A moment hierarchy for spins 5/2 on a polyhedron of 4 triangles, 8 quadrilaterals and 4 hexagons

All 20 sites have spin s = 5/2. H = Σ J Sᵢ·Sⱼ over 34 bonds:
J = 1 on the path 1–2–…–20, 1–8, 1–9, 2–4, 3–6, 5–10, 5–20, 6–19, 7–10, 7–18, 11–18, 11–20, 12–14, 13–20, 15–17, 16–19
It has 3.7×10¹⁵ states and 8 site symmetries. Enclose its ground-state energy E₀.

Bounds, including those in the coupled state's steps, are rounded outwards (lower ones down, upper ones up). Gaps and percentages come from the printed bounds.

Luttinger–Tisza. As a matrix, J + diag(μ) ⪰ 0 for μ = 1.72 on {1,2,14,15}, 2.07 on {3,4,8,9,12,13,16,17} and 3.94 on {5,6,7,10,11,18,19,20}. Then H + ½Σ μSᵢ² is a sum of squares, and E₀ ≥ −½Σ μ s(s+1) = −½(4×1.72×8.75 + 8×2.07×8.75 + 8×3.94×8.75) ≥ −240.45. With s² instead, unentangled states have ⟨H⟩ ≥ −171.75.

Or split H into solvable pieces and their symmetry images, and add up the minima. S(A) sums the spins on the sites A:
  0.5 S₅·S(4,6,20) ≥ −0.5×(5/2)×(15/2 + 1) = −10.625 [8 images]
  0.5 S(1,8,9)² ≥ 0.5×(1/2)×(3/2) = 0.375; likewise S(2,3,4)², S(12,13,14)² and S(15,16,17)²
  0.5 S₅·S(4,10) ≥ −0.5×(5/2)×(5 + 1) = −7.5 [8 images]
  S₁·S₂ ≥ −(5/2)×(5/2 + 1) = −8.75; likewise S₁₄·S₁₅
Pairs in several pieces get their full J: 2×0.5 = 1 on 3–6, 5–6, 5–10, 5–20 (and pairs equivalent by symmetry). Subtract the squares' s(s+1) terms, 6×8.75 = 52.5. So E₀ ≥ −8×10.625 + 4×0.375 − 8×7.5 − 2×8.75 − 52.5 = −213.5. Luttinger–Tisza's optimum would make 0.5 S₅·S(4,6,20) ≈ −12.9, below its minimum.

From above, couple spins of sizes a and b to c (a ⊗ b → c), step by step. In a coupled state Sᵢ acts as gᵢS(A) (projection theorem), with g = 1 at first. Joining A to B adds the energy K times the product S(A)·S(B), where K = Σ J gᵢgⱼ over the bonds between them:
  Align S(3,5,7,17,19) to 25/2: g = 1/5.
  Align S(4,10,18) to 15/2: g = 1/3.
  Align S(8,12,20) to 15/2: g = 1/3.
  Align S(9,11) to 5: g = 1/2.
  Align S(14,16) to 5: g = 1/2.
  S(14,16) with S₁₅, 5 ⊗ 5/2 → 5/2: product (8.75 − 30 − 8.75)/2 = −15, K = 2×1×(1/2) = 1, energy −15; g scales by (30 − 15)/8.75 = 12/7 and −5/7.
  S₁ with S₂, 5/2 ⊗ 5/2 → 0: product (0 − 8.75 − 8.75)/2 = −8.75, K = 1, energy −8.75.
  S(8,12,20) with S(14,15,16), 15/2 ⊗ 5/2 → 10: product (110 − 63.75 − 8.75)/2 = 18.75, K = 1×(1/3)×(6/7) = 2/7, energy 75/14; g scales by (63.75 + 18.75)/110 = 3/4 and 1/4.
  S(3,5,7,17,19) with S₆, 25/2 ⊗ 5/2 → 10: product (110 − 168.75 − 8.75)/2 = −33.75, K = 4×1×(1/5) = 0.8, energy −27; g scales by (168.75 − 33.75)/110 = 27/22 and −5/22.
  S(3,5,6,7,17,19) with S(9,11), 10 ⊗ 5 → 15: product (240 − 110 − 30)/2 = 50, K = 0, energy 0; g scales by (110 + 50)/240 = 2/3 and 1/3.
  S(3,5,6,7,9,11,17,19) with S(4,10,18), 15 ⊗ 15/2 → 15/2: product (63.75 − 240 − 63.75)/2 = −120, K = 7×1×(9/55)×(1/3) + 3×1×(1/6)×(1/3) = 181/330, energy −724/11; g scales by (240 − 120)/63.75 = 32/17 and −15/17.
  S(3…7,9,10,11,17,18,19) with S₁₃, 15/2 ⊗ 5/2 → 10: product (110 − 63.75 − 8.75)/2 = 18.75, K = 0, energy 0; g scales by (63.75 + 18.75)/110 = 3/4 and 1/4.
  S(3…7,9,10,11,13,17,18,19) with S(8,12,14,15,16,20), 10 ⊗ 10 → 0: product (0 − 110 − 110)/2 = −110, K = 3×1×(216/935)×(1/4) + 3×1×(4/17)×(1/4) + 2×1×(1/4)×(1/4) + 1×(3/14)×(1/4) + 1×(−5/28)×(216/935) + 2×1×(3/14)×(216/935) > 0.58605, energy < −64.46.
So E₀ ≤ −15 − 8.75 + 75/14 − 27 − 724/11 − 64.46 < −175.67, with S = 0.

Matrix-product states of spin 0 keeping 10, 30, 100 and 300 multiplets (48 s) certify E₀ ≤ −188.01, −190.61, −190.82 and −190.83. From below, minimize ⟨H⟩ over moments that obey ⟨O†O⟩ ≥ 0 for O in a growing span of operators, and two commutator conditions that any ground state meets. Quadratics are Sᵢ·Sⱼ, Sᵢ×Sⱼ and the symmetric traceless tensors SᵢᵃSⱼᵇ (also with i = j). Gaps are relative to the best trial energy, −190.83:
  the identity and the 20 spins, which is Luttinger–Tisza with the best μ (30 moments, <0.1 s): E₀ ≥ −240.20, gap 26%
  + quadratics on the 34 bonds (364 moments, 0.2 s): E₀ ≥ −194.24, gap 1.8%
  + quadratics on 86 pairs within distance 2 (1267 moments, 2 s): E₀ ≥ −193.33, gap 1.3%
  + quadratics on all 190 pairs (2390 moments, 20 s): E₀ ≥ −192.84, gap 1.1%
  + ⟨[H, Sᵢ·Sⱼ×Sₖ]⟩ = 0 (2390 moments, 19 s): E₀ ≥ −192.80, gap 1.0%
  + ⟨[O†, [H, O]]⟩ ≥ 0 (2390 moments, 56 s): E₀ ≥ −192.32, gap 0.78%
So −9.616 ≤ E₀/20 ≤ −9.541. Entanglement gains at least −171.75 + 190.83 = 19.08, and the enclosure's width, 1.49, is 7.8% of that.

The quadratics gain 47.36 in reaching −192.84. That bound falls to −196.90 (9% of the gain lost) without Sᵢ·Sⱼ, falls to −226.53 (71% of the gain lost) without Sᵢ×Sⱼ and falls to −192.95 (under 1% of the gain lost) without the tensors.

Uncertified mean ⟨Sᵢ·Sⱼ⟩ in the last relaxation (trial state in brackets), for 58 of the 190 pairs:
  distance 1: −7.77 (−7.64) on 2 pairs like 1–2, −2.77 (−2.67) on 8 pairs like 1–8, −5.54 (−5.53) on 4 pairs like 3–4, −6.71 (−6.67) on 8 pairs like 3–6, −6.54 (−6.54) on 4 pairs like 5–6, −6.60 (−6.59) on 4 pairs like 5–10, −6.56 (−6.55) on 4 pairs like 5–20
  distance 2: 2.29 (2.14) on 8 pairs like 1–3
  distance 3: −0.73 (−0.64) on 8 pairs like 1–5
  distance 4: 0.28 (0.14) on 8 pairs like 1–12
The pieces' gap of 12% arises as the trial state's unrounded correlations give 0.5 S₅·S(4,6,20) ≈ −9.88 against −10.625, 0.5 S(1,8,9)² ≈ 2.3 against 0.375, 0.5 S₅·S(4,10) ≈ −6.63 against −7.5 and S₁·S₂ ≈ −7.6 against −8.75.

With ⟨H⟩ at most the trial energy, quadratics and commutators certify that in any ground state ⟨Sᵢ·Sⱼ⟩, averaged over the 8 pairs like 1–8, is in [−3.49, −1.96], out of [−8.75, 6.25]. Likewise S(S+1) ≤ 10.7, so the total spin is at most 2.